Testing the pair occupations of five fermion modes

Let pᵢ = ⟨nᵢ⟩ and pᵢⱼ = ⟨nᵢnⱼ⟩, in percent. Does any state, with any mixture of particle numbers, have these values?
  (a) p₁ = 40, p₂ = 45, p₃ = 55, p₄ = 50, p₅ = 55, p₁₂ = 20, p₁₃ = 25, p₁₄ = 25, p₁₅ = 10, p₂₃ = 15, p₂₄ = 20, p₂₅ = 10, p₃₄ = 35, p₃₅ = 20, p₄₅ = 20
  (b) p₁ = 48, p₂ = 36, p₃ = 52, p₄ = 50, p₅ = 42, p₁₂ = 6, p₁₃ = 28, p₁₄ = 22, p₁₅ = 20, p₂₃ = 26, p₂₄ = 6, p₂₅ = 6, p₃₄ = 26, p₃₅ = 28, p₄₅ = 26
  (c) p₁ = 75, p₂ = 30, p₃ = 40, p₄ = 60, p₅ = 75, p₁₂ = 25, p₁₃ = 35, p₁₄ = 40, p₁₅ = 50, p₂₃ = 10, p₂₄ = 25, p₂₅ = 25, p₃₄ = 35, p₃₅ = 35, p₄₅ = 40
  (d) p₁ = 60, p₂ = 40, p₃ = 55, p₄ = 45, p₅ = 25, p₁₂ = 10, p₁₃ = 30, p₁₄ = 25, p₁₅ = 10, p₂₃ = 30, p₂₄ = 15, p₂₅ = 5, p₃₄ = 25, p₃₅ = 25, p₄₅ = 0

(a) A two-body density matrix must obey the N-representability conditions D, G and Q. Their diagonal parts say that a pair's four outcomes have nonnegative probabilities, pᵢⱼ, pᵢ − pᵢⱼ, pⱼ − pᵢⱼ and 100 − pᵢ − pⱼ + pᵢⱼ:
modes | both | first only | second only | neither
1 2 | 20 | 20 | 25 | 35
1 3 | 25 | 15 | 30 | 30
1 4 | 25 | 15 | 25 | 35
1 5 | 10 | 30 | 45 | 15
2 3 | 15 | 30 | 40 | 15
2 4 | 20 | 25 | 30 | 25
2 5 | 10 | 35 | 45 | 10
3 4 | 35 | 20 | 15 | 30
3 5 | 20 | 35 | 35 | 10
4 5 | 20 | 30 | 35 | 15
For three modes, the unknown ⟨nᵢnⱼnₖ⟩ cancels between opposite outcomes. All three agree with probability 100 − pᵢ − pⱼ − pₖ + pᵢⱼ + pᵢₖ + pⱼₖ (the T1 condition), and i alone differs with pᵢ − pᵢⱼ − pᵢₖ + pⱼₖ (T2):
modes | agree | each alone differs
1 2 3 | 20 | 10, 35, 35
1 2 4 | 30 | 15, 30, 25
1 2 5 | 0 | 20, 25, 55
1 3 4 | 40 | 25, 20, 15
1 3 5 | 5 | 25, 20, 50
1 4 5 | 10 | 25, 15, 50
2 3 4 | 20 | 45, 25, 10
2 3 5 | −10 | 40, 30, 40
2 4 5 | 0 | 35, 20, 45
3 4 5 | 15 | 20, 15, 50

The negative entry for modes 2, 3 and 5 rules them out. In another form, X = n₂ + n₃ + n₅ − 1 is a whole number, so X(X − 1)/2 ≥ 0. As n² = n, its mean in percent would be
  100 − p₂ − p₃ − p₅ + p₂₃ + p₂₅ + p₃₅ = 100 − 45 − 55 − 55 + 15 + 10 + 20 = −10,
so no state has these values.

(b) For pairs:
modes | both | first only | second only | neither
1 2 | 6 | 42 | 30 | 22
1 3 | 28 | 20 | 24 | 28
1 4 | 22 | 26 | 28 | 24
1 5 | 20 | 28 | 22 | 30
2 3 | 26 | 10 | 26 | 38
2 4 | 6 | 30 | 44 | 20
2 5 | 6 | 30 | 36 | 28
3 4 | 26 | 26 | 24 | 24
3 5 | 28 | 24 | 14 | 34
4 5 | 26 | 24 | 16 | 34
For triples:
modes | agree | each alone differs
1 2 3 | 24 | 40, 32, 4
1 2 4 | 0 | 26, 46, 28
1 2 5 | 6 | 28, 44, 22
1 3 4 | 26 | 24, 20, 30
1 3 5 | 34 | 28, 16, 22
1 4 5 | 28 | 32, 22, 18
2 3 4 | 20 | 30, 6, 44
2 3 5 | 30 | 32, 4, 34
2 4 5 | 10 | 50, 24, 16
3 4 5 | 36 | 24, 26, 14

All pass. But X = n₁ + 2n₂ − n₃ + n₄ + n₅ − 1 is a whole number, so X(X − 1)/2 ≥ 0. Its mean in percent would be
  100 − p₁ − p₂ + 2p₃ − p₄ − p₅ + 2p₁₂ − p₁₃ + p₁₄ + p₁₅ − 2p₂₃ + 2p₂₄ + 2p₂₅ − p₃₄ − p₃₅ + p₄₅ = 100 − 48 − 36 + 104 − 50 − 42 + 12 − 28 + 22 + 20 − 52 + 12 + 12 − 26 − 28 + 26 = −2,
so no state has these values.

(c) For pairs:
modes | both | first only | second only | neither
1 2 | 25 | 50 | 5 | 20
1 3 | 35 | 40 | 5 | 20
1 4 | 40 | 35 | 20 | 5
1 5 | 50 | 25 | 25 | 0
2 3 | 10 | 20 | 30 | 40
2 4 | 25 | 5 | 35 | 35
2 5 | 25 | 5 | 50 | 20
3 4 | 35 | 5 | 25 | 35
3 5 | 35 | 5 | 40 | 20
4 5 | 40 | 20 | 35 | 5
For triples:
modes | agree | each alone differs
1 2 3 | 25 | 25, 30, 20
1 2 4 | 25 | 35, 20, 20
1 2 5 | 20 | 25, 30, 25
1 3 4 | 35 | 35, 10, 20
1 3 5 | 30 | 25, 20, 25
1 4 5 | 20 | 25, 30, 25
2 3 4 | 40 | 30, 20, 10
2 3 5 | 25 | 30, 20, 25
2 4 5 | 25 | 20, 20, 35
3 4 5 | 35 | 10, 20, 35

All pass. But X = n₁ − n₂ − n₃ + n₄ + n₅ − 1 is a whole number, so X(X − 1)/2 ≥ 0. Its mean in percent would be
  100 − p₁ + 2p₂ + 2p₃ − p₄ − p₅ − p₁₂ − p₁₃ + p₁₄ + p₁₅ + p₂₃ − p₂₄ − p₂₅ − p₃₄ − p₃₅ + p₄₅ = 100 − 75 + 60 + 80 − 60 − 75 − 25 − 35 + 40 + 50 + 10 − 25 − 25 − 35 − 35 + 40 = −10,
so no state has these values.

(d) For pairs:
modes | both | first only | second only | neither
1 2 | 10 | 50 | 30 | 10
1 3 | 30 | 30 | 25 | 15
1 4 | 25 | 35 | 20 | 20
1 5 | 10 | 50 | 15 | 25
2 3 | 30 | 10 | 25 | 35
2 4 | 15 | 25 | 30 | 30
2 5 | 5 | 35 | 20 | 40
3 4 | 25 | 30 | 20 | 25
3 5 | 25 | 30 | 0 | 45
4 5 | 0 | 45 | 25 | 30
For triples:
modes | agree | each alone differs
1 2 3 | 15 | 50, 30, 5
1 2 4 | 5 | 40, 40, 15
1 2 5 | 0 | 45, 35, 20
1 3 4 | 20 | 30, 25, 25
1 3 5 | 25 | 45, 10, 20
1 4 5 | 5 | 25, 30, 40
2 3 4 | 30 | 20, 15, 35
2 3 5 | 40 | 30, 5, 25
2 4 5 | 10 | 20, 35, 35
3 4 5 | 25 | 5, 45, 25

All pass. But X = n₁ + n₂ − n₃ + n₄ + 2n₅ − 1 is a whole number, so X(X − 1)/2 ≥ 0. Its mean in percent would be
  100 − p₁ − p₂ + 2p₃ − p₄ − p₅ + p₁₂ − p₁₃ + p₁₄ + 2p₁₅ − p₂₃ + p₂₄ + 2p₂₅ − p₃₄ − 2p₃₅ + 2p₄₅ = 100 − 60 − 40 + 110 − 45 − 25 + 10 − 30 + 25 + 20 − 30 + 15 + 10 − 25 − 50 = −15,
so no state has these values.